Moment hierarchy for the spin-1/2 Heisenberg model on a modulated face-centred cubic lattice, J = (0.2, 0.5, 1, 0.3)

Spins 1/2 sit on an infinite face-centred cubic lattice with a periodic pattern of couplings. Its 3D cell has two sites (A1, A2), and A2(−1,1,0) is A2 shifted by (−1,1,0) cells. Each cell's twelve bonds form four symmetry classes:
class 1, J₁ = 0.2: A1–A2, A1–A2(−1,1,0), A1–A2(−1,0,−1), A1–A2(0,1,−1) (making separate nets)
class 2, J₂ = 0.5: A1–A1(0,0,1), A2–A2(0,0,1) (making chains)
class 3, J₃ = 1: A1–A2(−1,0,0), A1–A2(0,1,0), A1–A2(0,0,−1), A1–A2(−1,1,−1) (making separate nets)
class 4, J₄ = 0.3: A1–A1(1,0,0), A2–A2(1,0,0) (making chains)
H = Σ J Sᵢ·Sⱼ counts each bond once, with ħ = 1. Bound the ground-state energy per site, e.

Bounds and proved ranges are rounded outwards (lower ends down, upper ends up), and a tiny safety margin can shift even round values. Gaps and percentages come from the printed numbers.

Let c₁, c₂, c₃, c₄ be the means of ⟨S·S⟩ over each class. Then e = 0.4 c₁ + 0.5 c₂ + 2c₃ + 0.3 c₄. Squares give a first bound. Their four-spin terms cancel by S×S = iS, and an unbonded pair is given its extreme S·S.
Let S be A1's spin, and L₁ the sum over A2, A2(−1,1,0), A2(−1,0,−1), A2(0,1,−1), L₂ the sum over A1(0,0,1), A1(0,0,−1), L₃ the sum over A2(−1,0,0), A2(0,1,0), A2(0,0,−1), A2(−1,1,−1) and L₄ the sum over A1(1,0,0), A1(−1,0,0). For U = −3.32 S − 0.03 L₁ − 0.22 L₂ − 0.5 L₃ − 0.12 L₄ + iS×(0.07 L₁ + 0.44 L₂ + L₃ + 0.25 L₄) and V = 1.66 + S·(0.07 L₁ + 0.44 L₂ + L₃ + 0.25 L₄),
  0 ≤ U†·U + V² = 11.0224 + 0.8873 S·L₁ + 5.456 S·L₂ + 11.28 S·L₃ + 3.1643 S·L₄ + 0.004575 L₁² + 0.0594 L₁·L₂ + 0.135 L₁·L₃ + 0.03345 L₁·L₄ + 0.1936 L₂² + 0.88 L₂·L₃ + 0.2178 L₂·L₄ + L₃² + 0.495 L₃·L₄ + 0.061275 L₄².
On average S·L₁ = 4c₁, S·L₂ = 2c₂, S·L₃ = 4c₃, S·L₄ = 2c₄, L₁² ≤ 6, L₁·L₂ ≤ 1 + 4c₃, L₁·L₃ ≤ 2 + 4c₂ + 4c₄, L₁·L₄ ≤ 1 + 4c₃, L₂² ≤ 2, L₂·L₃ ≤ 1 + 4c₁, L₂·L₄ ≤ 1, L₃² ≤ 6, L₃·L₄ ≤ 1 + 4c₁ and L₄² ≤ 2, so 9.0492 c₁ + 11.452 c₂ + 45.4914 c₃ + 6.8686 c₄ ≥ −19.51525.
Multiplying by 0.04396 gives e ≥ −0.8579 + R, with the remainder R = 0.0022 c₁ − 0.00343 c₂ + 0.0002 c₃ − 0.00195 c₄ (rounded away from zero). Since c₁ ≥ −3/4, c₂ ≤ 1/4, c₃ ≥ −3/4 and c₄ ≤ 1/4, R ≥ −0.00315. So e ≥ −0.8611.

Any state bounds e from above. These repeat a unit along the given cell vectors, perhaps with commuting or disjoint gates on top, so that interval arithmetic can evaluate them on the infinite lattice.
optimized unit | repeated by | e ≤
four unentangled spins | (1,1,0) (1,0,1) (1,0,−1) | −0.6 + 10⁻⁶
four spins with 24 commuting gates exp(−iθSᶻSᶻ), one a bond, in local axes | (1,1,0) (1,0,1) (1,0,−1) | −0.7270
one 8-site cluster | (1,1,0) (1,−1,0) (0,0,2) | −0.6552
one 8-site cluster joined by two 4-site gates | (1,1,0) (1,−1,0) (0,0,2) | −0.6995

The matrix ⟨P†Q⟩ over any list of operators is positive semidefinite in every state. A ground state averaged over symmetries keeps its energy, so entries can be equated under translations and 8 point operations, and many vanish or coincide by spin symmetries and time reversal. Optimizing over the remaining entries, or moments, is a semidefinite program, whose dual certificate is verified in interval arithmetic. The list is centred on A1, with 1 included, and reach is the sum of an operator's sites' distances from the centre, in bonds. For example, with A1, A2, A1(0,0,1) as sites 0 to 2, the matrix's real part, summed over components, includes
P \ Q | S₀ | S₁ | S₂ | iS₀×S₁ | iS₀×S₂
S₀ | 3/4 | c₁ | c₂ | −c₁ | −c₂
S₁ | c₁ | 3/4 | c₃ | c₁ | 0
S₂ | c₂ | c₃ | 3/4 | 0 | c₂
iS₀×S₁ | −c₁ | c₁ | 0 | 3/8 − (1/2)c₁ | (1/2)c₃
iS₀×S₂ | −c₂ | 0 | c₂ | (1/2)c₃ | 3/8 − (1/2)c₂

rung | operators added (how many) | moments | e ≥ | relative gap to −0.7270 | uncertified c₁, c₂, c₃, c₄ | seconds
1 | Sᵢ to reach 1 (13) | 15 | −1.8001 | 148% | 0.750, −0.750, −0.750, −0.750 | <0.1
2 | Sᵢ·Sⱼ on bonds to reach 3 (120) | 502 | −1.0165 | 40% | 0.0003, −0.044, −0.491, −0.044 | 0.5
3 | Sᵢ×Sⱼ on bonds to reach 2 (36) | 658 | −0.8706 | 20% | 0.180, −0.241, −0.380, −0.208 | 0.7
4 | rank-2 SᵢSⱼ on bonds to reach 2 (36) | 658 | −0.8703 | 20% | 0.176, −0.236, −0.381, −0.205 | 0.7
5 | three-spin products to reach 2 (264) | 1058 | −0.7995 | 10% | 0.184, −0.229, −0.349, −0.203 | 3
6 | Sᵢ to reach 2 (55); Sᵢ·Sⱼ on bonds to reach 4 (216); products of spins two steps apart to reach 2 (252) | 4201 | −0.7753 | 6.6% | 0.189, −0.234, −0.336, −0.207 | 39
Rank 2 is the symmetric traceless part of the tensor product, and pairs two steps apart get all three products. Three-spin products live on connected triples, as Sᵢ(Sⱼ·Sₖ) and Sᵢ·(Sⱼ×Sₖ). The levels of a four-arm star require 4c₃ ≥ −1.5, but rungs 1, 2, 3 and 4 have −3.000, −1.964, −1.520 and −1.524. Rung 5 has −1.396.

Starting from rung 5's −0.7995, each group of operators is either dropped or extended by one shell, and the extensions' gains were used to choose rung 6:
operators | e ≥ if dropped | next reach (how many) | moments | e ≥ if extended
Sᵢ | −0.7996 | 2 (55) | 2233 | −0.7934
Sᵢ·Sⱼ on bonds | −0.8098 | 4 (216) | 1554 | −0.7976
Sᵢ×Sⱼ on bonds | −0.7998 | 3 (120) | 1708 | −0.7927
rank-2 SᵢSⱼ on bonds | −0.7995 | 3 (120) | 1708 | −0.7995
products of spins two steps apart | absent | 2 (252) | 2841 | −0.7765
three-spin products | −0.8703 | not run | – | –
Dropping three-spin products costs most, 0.0708 or 98% of that rung's gap. Of the extensions that were run, that of products of spins two steps apart gains most, 0.023 or 32% of that rung's gap. Adding Sᵢ·Sⱼ on bonds gained 0.7836 at first, but only 0.0103 of that is lost by dropping them now.

Rung 6 raises the −0.8611 worked out above to −0.7753, with a separate certificate that isn't printed. So −0.7753 ≤ e ≤ −0.7270, which is 0.1270 to 0.1753 below the unentangled state's −0.6. Diagonalizing 20 sites with periods (2,1,−1) (2,−1,−1) (1,0,2) gives an uncertified −0.6402, which the upper bound rules out for the infinite lattice. Minimizing and maximizing a mean under rung 5 and e ≤ −0.7270 bounds it too.
symmetry-averaged mean | rung 6, uncertified | best trial state | proved range
c₁ | 0.189 | 0.213 | ≥ −0.066
c₂ | −0.234 | −0.240 | −0.380 to 0.041
c₃ | −0.336 | −0.313 | not run
c₄ | −0.207 | −0.220 | −0.357 to 0.064
S·S on A1–A1(0,1,0) (2 steps) | −0.174 | not run | −0.408 to 0.117
S·S on A1–A1(1,0,1) (2 steps) | 0.207 | not run | ≥ 0.062
S·S on A1–A2(0,−1,0) (3 steps) | −0.247 | not run | not run
S·S on A1–A2(−1,−1,0) (3 steps) | 0.199 | not run | not run

At other values of J₄, rung 5 and a state with commuting gates, its repeating unit and angles chosen afresh for each row, give these bounds, beside the rung's uncertified means:
J₄ | e ≥ | e ≤ | relative gap | c₁ | c₂ | c₃ | c₄ | S·S on A1–A1(0,1,0)
−0.3 | −0.7698 | −0.6797 | 13% | −0.11 | 0.05 | −0.36 | 0.13 | 0.11
−0.1 | −0.7542 | −0.6404 | 18% | 0.01 | −0.06 | −0.36 | 0.01 | 0.004
0.1 | −0.7658 | −0.6855 | 12% | 0.13 | −0.18 | −0.36 | −0.12 | −0.11
0.5 | −0.8447 | −0.7733 | 9.2% | 0.21 | −0.25 | −0.34 | −0.25 | −0.21
0.7 | −0.8972 | −0.8241 | 8.9% | 0.22 | −0.25 | −0.33 | −0.28 | −0.22
1.1 | −1.0182 | −0.9370 | 8.7% | 0.22 | −0.25 | −0.31 | −0.32 | −0.23